Borromean windows of AABB and its parts, in Yukawa wells

Particles move in the three-dimensional continuum at zero total momentum, with H = Σkᵢpᵢ² + gΣxᵢⱼ v(rᵢⱼ), p = −i∇ and v(r) = −exp(−r)/r. Here k = ħ²/2m is 1/10 for A and 1 for B, and x is 0.15 for AA, 1 for AB and 0 for BB. Like particles are bosons. For AAB, ABB and AABB, numbered as written, bound the critical g above which H has negative spectrum. Which can be bound while none of their parts is?

Bounds are rounded outwards (lower ones down, upper ones up), which can only narrow a proved window. The table's ratios come from the printed bounds, and are also rounded outwards.

Counting nodes at zero energy shows that p² + gv first binds at g₀ ∈ [1.6798, 1.6799]. So a pair binds at g₀(kᵢ + kⱼ)/x, which is in [2.239, 2.240] for AA and [1.847, 1.848] for AB.
If the kinetic energy T is at least Σaᵢⱼpᵢⱼ², with each pᵢⱼ conjugate to rᵢⱼ, then H ≥ 0 for g ≤ g₀ min(a/x). The naive shares (kᵢ + kⱼ)/(number of bodies − 1) drop each pair's overall motion, and Hall and Post's (kᵢ + kⱼ)(mᵢ + mⱼ)/Σm do not. Better still, take a simplex with squared edges Dᵢⱼ, put (Dⱼₗ − Dᵢₗ)/2Dᵢⱼ of each spectator's pₗ into pᵢⱼ, match T whenever pᵢ = −pⱼ and the rest vanish, and tune D until a is nearly proportional to x. Shares and their equations are exact rationals, used unrounded, and decimals of a/x are rounded down. In the other direction, a trial state has negative energy above g = ⟨T⟩/⟨−Σxv⟩.

AAB. For AA and AB, the naive a/x = (2/3, 11/20) gives 0.923, and Hall and Post's (1.269, 0.5761) gives 0.967. Edges D₁₂ = 11 and D₁₃ = 21 give p₁₂ = (p₁ − p₂)/2 and p₁₃ = (p₁ − p₃)/2 + (5/21)p₂. Matching needs
a₁₂ + 0.1372 a₁₃ ≈ 0.2
(1/4) a₁₂ + 1.5448 a₁₃ ≈ 1.1
so T ≈ 0.1046 p₁₂² + 0.6951 (p₁₃² + p₂₃²). Now a/x ≥ (0.6975, 0.6951), and nothing binds up to 1.167. A Gaussian with ⟨r²⟩ ≈ (2.38, 4.33) has ⟨T⟩ ≤ 0.8211 and ⟨Σxv⟩ ≤ −0.4341, so its energy is negative from g = 1.892.

ABB. For AB, the naive a/x = 11/20 gives 0.923, and Hall and Post's 1.008 gives 1.693. Edges D₁₂ = 32 and D₂₃ = 61 give p₁₂ = (p₁ − p₂)/2 + (29/64)p₃ and p₂₃ = (p₂ − p₃)/2. Matching needs
1.0022 a₁₂ + (1/4) a₂₃ ≈ 1.1
1.8169 a₁₂ + a₂₃ ≈ 2
so T ≈ 1.095 (p₁₂² + p₁₃²) + 0.01060 p₂₃². Now a/x ≥ 1.094, and nothing binds up to 1.837. A Gaussian with ⟨r²⟩ ≈ (4.05, 7.73) has ⟨T⟩ ≤ 1.221 and ⟨Σxv⟩ ≤ −0.4102, so its energy is negative from g = 2.977.

AABB. For AA and AB, the naive a/x = (4/9, 11/30) gives 0.615, and Hall and Post's (40/33, 11/20) gives 0.923. Edges D₁₂ = 31, D₁₃ = 78 and D₃₄ = 137 give p₁₂ = (p₁ − p₂)/2, p₁₃ = (p₁ − p₃)/2 + (47/156)p₂ + (59/156)p₄ and p₃₄ = (p₃ − p₄)/2. Matching needs
a₁₂ + 0.1580 a₁₃ ≈ 0.2
(1/4) a₁₂ + 1.6628 a₁₃ + (1/4) a₃₄ ≈ 1.1
3.0850 a₁₃ + a₃₄ ≈ 2
so T ≈ 0.09804 p₁₂² + 0.6455 (p₁₃² + p₁₄² + p₂₃² + p₂₄²) + 0.008690 p₃₄². Now a/x ≥ (0.6536, 0.6454), and nothing binds up to 1.084. A Gaussian with ⟨r²⟩ ≈ (1.83, 4.31, 7.52) has ⟨T⟩ ≤ 1.472 and ⟨Σxv⟩ ≤ −0.8350, so its energy is negative from g = 1.763.

Sums of correlated Gaussians (their number and time in brackets) give upper bounds. A cluster also has negative spectrum once any part of it does, which gives the better upper bound 1.848 for ABB (from AB). The last column is the critical g relative to the g at which one of the cluster's pairs first binds, so it is at most 1.
cluster | critical g ≥ | ≤, small basis | ≤, large basis | ratio
AAB | 1.167 | 1.441 (8, 0.1 s) | 1.426 (32, 1.1 s) | [0.631, 0.773]
ABB | 1.837 | 1.865 (8, 0.1 s) | 1.852 (32, 0.5 s) | [0.994, 1.000]
AABB | 1.084 | 1.352 (10, 0.3 s) | 1.340 (48, 8.2 s) | [0.586, 0.726]
AAB is bound with no bound part for 1.426 < g ≤ 1.847. For ABB no window below the pair's 1.847 is proved. AABB has negative spectrum before any pair does, but AAB is only excluded up to 1.167, so which of them binds first is undecided.